Is there a complete gap above band 4 of a simple cubic lattice with space group P2₁3?

An atom in the infinite continuum has H = −∇² + V with

V = −[sin(x + y) + sin(x − y) + cyclic] + [sin(2x + z) + sin(2x − z) + cyclic].

Lengths are in units of a/2π and energies of (2πħ/a)²/2m, for a cube of side a. Reciprocal vectors G = (h, j, l) have integer entries, and |G|² = h² + j² + l². Bound Δ = min E₅(k) − max E₄(k), over the whole Brillouin zone of the primitive cell. “+ cyclic” adds the two images, under x → y → z → x, of all the terms before it in its sum.

Bounds are rounded outwards (lower ones down, upper ones up), and squared distances are rounded up. Percentages and bounds on Δ come from the printed numbers, unless marked “before rounding” or “by slope”.

Term by term V ≥ −(1×6 + 1×6) = −12, and subdividing the cell proves V ≥ v = −7.5. Treated as separate oscillators (uncertified), the wells give Δ ≈ 4.0.

well at (in units of π) | per primitive cell | V | curvatures κ | quanta √(2κ) | lowest level
(0.21, 1.79, 0.79) | 4 | −7.50 | 8.03, 8.03, 12.7 | 4.01, 4.01, 5.04 | −0.97
(0.16, 0.84, 1.16) | 4 | −1.91 | 5.52, 5.52, 6.09 | 3.32, 3.32, 3.49 | 3.16

Symmetry and time reversal leave 1/24 of the zone, a polyhedron with corners Γ = (0, 0, 0), X = (1/2, 0, 0), M = (1/2, 1/2, 0), M′ = (1/2, 0, 1/2) and R = (1/2, 1/2, 1/2), where |k|² ≤ 3/4. Plane waves up to a cutoff give upper bounds. On the rest H(k) ≥ d(G) = (|G| − |k|max)² − 7.5. If every d exceeds 0.3, subtracting Σ V|G⟩⟨G|V/(d − 0.3) over them (Schur) gives a lower matrix, whose levels below 0.3 are lower bounds at every k. Where a coarse search puts the edges, the two matrices give:

G² up to | waves | least d | E₄ at X | E₅ at (1/4, 1/4, 1/4)
3 | 27 | (√4 − 0.866)² − 7.5 ≈ −6.2 | ≤ −0.68, no lower bound | ≤ 0.69, no lower bound
6 | 81 | (√8 − 0.866)² − 7.5 ≈ −3.6 | ≤ −1.45, no lower bound | ≤ 0.33, no lower bound
10 | 147 | (√11 − 0.866)² − 7.5 ≈ −1.5 | ≤ −1.74, no lower bound | ≤ 0.17, no lower bound
16 | 257 | (√17 − 0.866)² − 7.5 ≈ 3.1 | [−1.97, −1.84] | [0.041, 0.099]
22 | 461 | (√24 − 0.866)² − 7.5 ≈ 8.8 | [−1.8766, −1.8697] | [0.0836, 0.0879]

With 461 waves, the symmetry points and corners show that Δ ≤ 0.1 + 1.88 = 1.98:

k | levels for V = 0 | lower bands, roughly | E₄ | E₅
Γ | 0, 1 (×6) | −2.1, −1.9, −1.9 | [−1.90, −1.89] | [0.21, 0.22]
X | 1/4 (×2), 5/4 (×8) | −2.0, −2.0, −1.9 | [−1.88, −1.86] | [0.11, 0.13]
M | 1/2 (×4), 3/2 (×8) | −2.0, −2.0, −1.9 | [−1.91, −1.89] | [0.08, 0.10]
R | 3/4 (×8) | −1.9, −1.9, −1.9 | [−1.95, −1.93] | [0.15, 0.17]

In between, use that H(k) − |k|² is affine in k. Cut the domain into eight cells and freeze the four lowest states of each centre. Their top Ritz value is at least E₄ and convex in k, so the corners prove E₄ ≤ −1.76:

corners (worst 6 cells) | top Ritz value there
(1/4, 0, 1/4), X, M′, (1/4, 1/4, 1/4) | −1.84, −1.76, −1.79, −1.81
(1/4, 1/4, 0), X, M, (1/4, 1/4, 1/4) | −1.84, −1.76, −1.79, −1.81
(1/4, 1/4, 1/4), X, M, (1/2, 1/4, 1/4) | −1.81, −1.76, −1.79, −1.86
(1/4, 1/4, 1/4), X, M′, (1/2, 1/4, 1/4) | −1.81, −1.76, −1.79, −1.86
Γ, X, (1/4, 1/4, 0), (1/4, 1/4, 1/4) | −1.78, −1.76, −1.84, −1.80
Γ, X, (1/4, 0, 1/4), (1/4, 1/4, 1/4) | −1.78, −1.77, −1.84, −1.80

For E₅, cut the domain afresh, and in each cell add to the lower matrix a large multiple of the projector on the centre's four lowest states. That has rank four, so the least eigenvalue μ is still at most E₅. For any point c, μ − |k − c|² is concave in k, so its least value at the corners bounds the whole cell. With rounded entries this gives E₅ ≥ −0.03:

corners (worst 6 cells) | μ there | c | squared distance to c | least difference
(1/4, 0, 1/4), X, M′, (1/4, 1/4, 1/4) | 0.08, 0.05, 0.03, 0.06 | (0.46, 0.04, 0.27) | 0.05, 0.08, 0.06, 0.09 | −0.03
(1/4, 1/4, 0), X, M, (1/4, 1/4, 1/4) | 0.08, 0.06, 0.03, 0.06 | (0.45, 0.28, 0.05) | 0.05, 0.09, 0.06, 0.09 | −0.03
(1/4, 1/4, 1/4), X, M, (1/2, 1/4, 1/4) | 0.06, 0.06, 0.04, 0.08 | (0.45, 0.27, 0.05) | 0.09, 0.08, 0.06, 0.05 | −0.03
(1/4, 1/4, 1/4), X, M′, (1/2, 1/4, 1/4) | 0.06, 0.06, 0.04, 0.08 | (0.45, 0.05, 0.27) | 0.09, 0.08, 0.06, 0.05 | −0.03
(1/4, 1/4, 1/4), (1/2, 1/4, 1/4), M, R | 0.05, 0.08, 0.04, 0.08 | (0.43, 0.43, 0.21) | 0.07, 0.04, 0.06, 0.10 | −0.02
(1/4, 1/4, 1/4), (1/2, 1/4, 1/4), M′, R | 0.05, 0.08, 0.04, 0.08 | (0.43, 0.21, 0.43) | 0.07, 0.04, 0.06, 0.10 | −0.02

Conversely, E₄ ≥ −1.874 at (1/4, 0, 1/4) and E₅ ≤ 0.086 at (5/16, 5/16, 1/4), found by the bisection below, so Δ ≤ 1.960. The slack is the distance to that, as a share of its size. Now bisect the worst cell repeatedly, each half keeping its parent's bound if that is better. Here the corner values and distances aren't rounded. For comparison, the last column uses only that √(E + 7.5) has slope at most 1 in k, with at least as many cells.

cells | max E₄ ≤ | min E₅ ≥ | Δ ≥ | slack | time | Δ ≥, by slope
2 + 2 | −1.60 | −0.18 | 1.42 | 28% | 1.2 s | −2.84
8 + 8 | −1.76 | −0.02 | 1.74 | 11% | 6.3 s | −0.99
40 + 40 | −1.827 | 0.043 | 1.870 | 4.6% | 29 s | 0.06
200 + 200 | −1.855 | 0.075 | 1.930 | 1.5% | 150 s | 0.77
800 + 800 | −1.863 | 0.080 | 1.943 | 0.87% | 590 s | 1.23

So 1.943 ≤ Δ ≤ 1.960, and the gap is complete. Before rounding, the cutoff's uncertainty in the two levels behind the upper bound makes up 71% of this interval. The cells that could still hold the edges are too spread out to locate them. The oscillator estimate is about 2.0 to 2.1 times the gap.

The same proof at other depths gives:

V scaled by | max E₄ | min E₅ | Δ
0.25 | [0.83, 0.85] | [0.79, 0.80] | [−0.06, −0.03]
0.5 | [0.08, 0.11] | [0.71, 0.73] | [0.60, 0.65]
0.75 | [−0.84, −0.82] | [0.47, 0.48] | [1.29, 1.32]
1 | [−1.874, −1.863] | [0.080, 0.086] | [1.943, 1.960]

The gap opens between 0.25 and 0.5 times this depth.